Slowest relaxation of a stirred mixture of 3 species

N particles react by
2A ⇌ A + B, k = 4 forward, 6 back
2A ⇌ B + C, k = 2 forward, 9 back
A + B ⇌ 2C, k = 1 forward, 6 back
A + C ⇌ 2B, k = 4 forward, 3 back
A + C ⇌ 2C, k = 1 forward, 3 back
2B ⇌ B + C, k = 1 forward, 2 back
at rates k·nn′/N, or k·n(n − 1)/N for like reactants. Bound the master equation's least nonzero decay rate Δ, over all compositions, as N → ∞.

All bounds are rounded outwards (lower ones down, upper ones up). The percentage width comes from the printed bounds.

Write dp/dt = −Hp/N. Detailed balance holds at A:B:C = 3:2:1, so H is similar to a sum of positive terms hᵢⱼ, one for each pair of particles. Two particles: H = [[12,−6,0,0,−9,0], [−8,7,0,0,0,−12], [0,0,5,−6,0,−6], [0,0,−4,8,−2,0], [−4,0,0,−2,11,0], [0,−1,−1,0,0,18]] on AA,AB,AC,BB,BC,CC. So a pair term has norm at most 21.012.

Upper bounds. The fractions obey a′ = −8a² + 5ab − 5ac + 3b² + 18bc + 9c², b′ = 6a² − 7ab + 8ac − 7b² − 7bc + 6c², c′ = 2a² + 2ab − 3ac + 4b² − 11bc − 15c². Near an equilibrium, linear observables are eigenfunctions up to an error of order 1/√N, so each nonzero eigenvalue x of the linearized dynamics is at least Δ. Its matrix is minus the Jacobian. For example, by composition A:B:C,
3:2:1 has [[43,−45,−39], [−30,56,−22], [−13,−11,61]]/6, x(3x² − 80x + 529) = 0, so Δ ≤ (40 − √13)/3 ≤ 12.1315.

Lower bounds. H² sums products of pair terms that coincide (≥ 0), share one particle (T) or are disjoint (R ≥ 0). If T + tR ≥ κH for n particles and some fixed t, averaging over the n-subsets of N particles gives T + tR(n − 3)/(N − 3) ≥ κH(N − 2)/(n − 2). For large N the left side is at most H², so Δ ≥ κ/(n − 2). For n = 3, κ is the least generalized eigenvalue away from the zero mode. On the class of connected states on which H acts:
AAA,AAB,AAC,ABB,ABC,ACC,BBB,BBC,BCC,CCC: H = [[36,−12,0,0,−9,0,0,0,0,0], [−24,26,0,−12,0,−12,0,−18,0,0], [0,0,22,−6,−6,−6,0,0,−18,0], [0,−8,−8,22,−2,0,0,0,−12,0], [−12,0,−8,−2,23,0,−18,0,−6,−36], [0,−2,−2,0,0,28,0,−6,0,−18], [0,0,0,0,−4,0,24,−4,0,0], [0,−4,0,0,0,−8,−6,30,−4,0], [0,0,−4,−2,−1,0,0,−2,40,0], [0,0,0,0,−1,−2,0,0,0,54]], T = [[1008,−516,72,144,−324,72,162,216,54,324], [−1032,710,96,−348,168,−204,54,−522,144,216], [72,48,326,−138,−138,−162,108,54,−594,108], [192,−232,−184,346,−4,120,36,24,−288,72], [−432,112,−184,−4,478,96,−612,60,−216,−1872], [24,−34,−54,30,24,452,36,−234,36,−1062], [48,8,32,8,−136,32,396,−140,16,144], [96,−116,24,8,20,−312,−210,638,−204,72], [12,16,−132,−48,−36,24,12,−102,1046,36], [12,4,4,2,−52,−118,18,6,6,1962]], κ = 2.458
So Δ ≥ 2.45.

Lower bounds on Δ as n grows. Knabe's version uses only the n-particle gap ε and the pair term's norm, and the other columns are κ/(n − 2):
n | largest matrix | gap ε of H ≥ | Knabe (ε − 21.012)/(n − 2) | t = 0 | t = 1 | t = 100 | seconds
3 | 10 | 13.92 | none | 2.45 | 2.45 | 2.45 | 0.02
4 | 15 | 29.52 | 4.254 | 4.29 | 7.90 | 12.062 | 0.02
5 | 21 | 44.18 | 7.72 | 6.68 | 9.72 | 12.103 | 0.02
7 | 36 | 69.45 | 9.6876 | 8.02 | 10.8 | 12.117 | 0.03
10 | 66 | 106.2 | 10.6485 | 8.81 | 11.40 | 12.1237 | 0.04
15 | 136 | 167.1 | 11.2 | 9.42 | 11.71 | 12.1269 | 0.09
25 | 351 | 288.6 | 11.6 | 9.92 | 11.90 | 12.1290 | 0.6

So 12.1290 ≤ Δ ≤ 12.1315, a width of 0.021% of the upper bound. A worst state (uncertified) at n = 25, t = 100 has mean composition 48:33:19%, against 50:33:17% for the best equilibrium above.